One biased qubit and two modes with transverse coupling

With Pauli matrices X, Y, Z and untruncated oscillators a and b, in units of a's quantum,
H = 0.1X + 0.25Z + a†a + b†b + X(a + a†) + X(b + b†).
Bound the ground energy E from below, by sums of squares and by constraints on the ground state's moments.

Bounds are rounded outwards (lower ones down, upper ones up). Gaps and percentages come from the printed numbers, unless stated otherwise.

H is real and commutes with the relabelling (b → a, a → b). A Ritz state with up to 16 quanta gives E ≤ −2.108956, which is S ≈ 1.84 below the uncoupled level at −0.269. Dropping the squares A†A with A = X + a and A†A with A = X + b leaves −2 + 0.1X + 0.25Z, so E ≥ −2.2693, a gap of 0.087 S.

Any other squares A†A may be dropped too, if what remains acts on the qubit alone. Letting A combine a, a†, b, b† and qubit operators of the same symmetry gives −2.1348, closing 84% of that gap. Further terms in A, the best pair first, with the runners-up in brackets:
Za and Za†: −2.1244, 90% closed (in their place, the pair with Zb would reach about −2.1244 and that with Xa −2.1344).
iYa and iYa†: −2.1154, 96% closed (in their place, the pair with Xb would reach about −2.1173 and that with Zb −2.1205).
Zb and Zb†: −2.1149, 96% closed (in their place, the pair with Xb would reach about −2.1154 and that with Xa −2.1154).
iYb and iYb†: −2.1122, 98% closed (in their place, the pair with Xa would reach about −2.1142 and that with Xb −2.1144).

Pruned and rounded, such a certificate is H = R + Σ Qᵢⱼvᵢ†vⱼ, with Q positive semidefinite and given by its lower triangle:
v = (X, iY, Z, b, b†, iYa, iYa†, Za, Za†),
Q = [1.009; −0.125, 1.017; −0.005, 0.009, 0.011; 0.987, −0.029, 0.008, 0.992; 0.013, −0.029, −0.008, 0, 0.008; 0.014, −0.099, −0.014, −0.016, 0.016, 0.04; −0.014, 0.099, 0.016, 0.016, −0.016, −0.037, 0.038; −0.031, 0.895, −0.018, 0.018, −0.002, −0.041, 0.041, 0.876; −0.031, 0.103, 0.018, 0.002, −0.018, −0.041, 0.041, 0.037, 0.046].
Expanding reproduces H's terms with oscillators, for example:
Xa: 0.895 + 0.103 − 0.014 + 0.016 = 1
a†a: 0.04 + 0.038 + 0.876 + 0.046 = 1
a: −0.099 + 0.099 − 0.018 + 0.018 = 0
iYa: 0.031 − 0.031 = 0
Za: −0.014 + 0.014 = 0
a²: −0.037 + 0.037 = 0
Xa²: −0.041 + 0.041 = 0
Xa†a: −2·0.041 + 2·0.041 = 0
iYab: −0.016 + 0.016 = 0
iYb†a: −0.016 + 0.016 = 0
What remains is R = −2.129, so E ≥ −2.129. This short version closes 87% of the first gap.

Allowing every A that is linear in the oscillators is the same as minimizing ⟨H⟩ over moments of degree 2 with all ⟨A†A⟩ ≥ 0, and gives −2.1122. An eigenstate also has ⟨[H, O]⟩ = 0, which that optimum violates. Of the most violated cases, these four gain most, with shares from unrounded bounds:
[H, Za] = −iY − 0.2iYa − Za − 2i(Ya² + Ya†a + Yab + Yb†a) has the mean 0.043. Imposed alone, it closes 11% of what is left.
[H, Xa] = −1 − Xa + 0.5iYa has the mean 0.010. Imposed alone, it closes 6.1% of what is left.
[H, iYa] = −Z + 0.5Xa − iYa − 0.2Za − 2(Za² + Za†a + Zab + Zb†a) has the mean 0.044. Imposed alone, it closes 1.3% of what is left.
[H, Xa²] = −2a − 2Xa² + 0.5iYa² has the mean −0.0058. Imposed alone, it closes under 1% of what is left.
A ground state has ⟨O†[H, O]⟩ ≥ 0 as well, since O cannot lower its energy. The cases that limit the fourth moments are
O = a²: ⟨2Xa†²a + 2a†²a²⟩ ≤ 0.
O = ab: ⟨Xa†b†a + Xa†b†b + 2a†b†ab⟩ ≤ 0.
O = b²: ⟨2Xb†²b + 2b†²b²⟩ ≤ 0.

In the table O runs over the products whose commutator fits the degree, and ⟨Oᵢ†[H, Oⱼ]⟩ is a positive matrix.
constraints | moments | lower bound | gap/S | time
degree 2: squares | 20 | −2.1122 | 0.0018 | 9 ms
and [H, O] | 20 | −2.10909 | 7.3e-5 | 10 ms
and O†[H, O] | 20 | −2.10909 | 7.3e-5 | 30 ms
degree 4: squares alone | 81 | −2.1122 | 0.0018 | 40 ms
and O†[H, O] for O = a², ab, b² | 81 | −2.10949 | 2.9e-4 | 40 ms
and [H, O] | 81 | −2.108973 | 9.2e-6 | 40 ms
and O†[H, O] | 81 | −2.108967* | 6.0e-6 | 70 ms
*Proved, but the solver was too inaccurate to tell whether these constraints give more.
Squares of degree 4 alone gain nothing, as their quartic terms cannot cancel. The solver's residuals are bounded with the ground state's ‖aᵏψ‖ ≤ 1 and ‖bᵏψ‖ ≤ 1, which follow from taking those powers for O. Maximizing ⟨H⟩ under the last row's constraints gives E ≤ −1.91 with no trial state.

With ⟨H⟩ held below the Ritz bound, the sixth row encloses these moments of the equal mixture of ground states:
moment | first row's optimum (uncertified) | proved
⟨X⟩ | −0.954 | [−0.997, −0.995]
⟨Z⟩ | −0.096 | [−0.073, −0.071]
⟨Xa⟩ | −0.992 | [−0.9949, −0.9943]
⟨a²⟩ | 0.992 | [0.9943, 0.9949]
⟨a†a⟩ | 0.988 | [0.9929, 0.9940]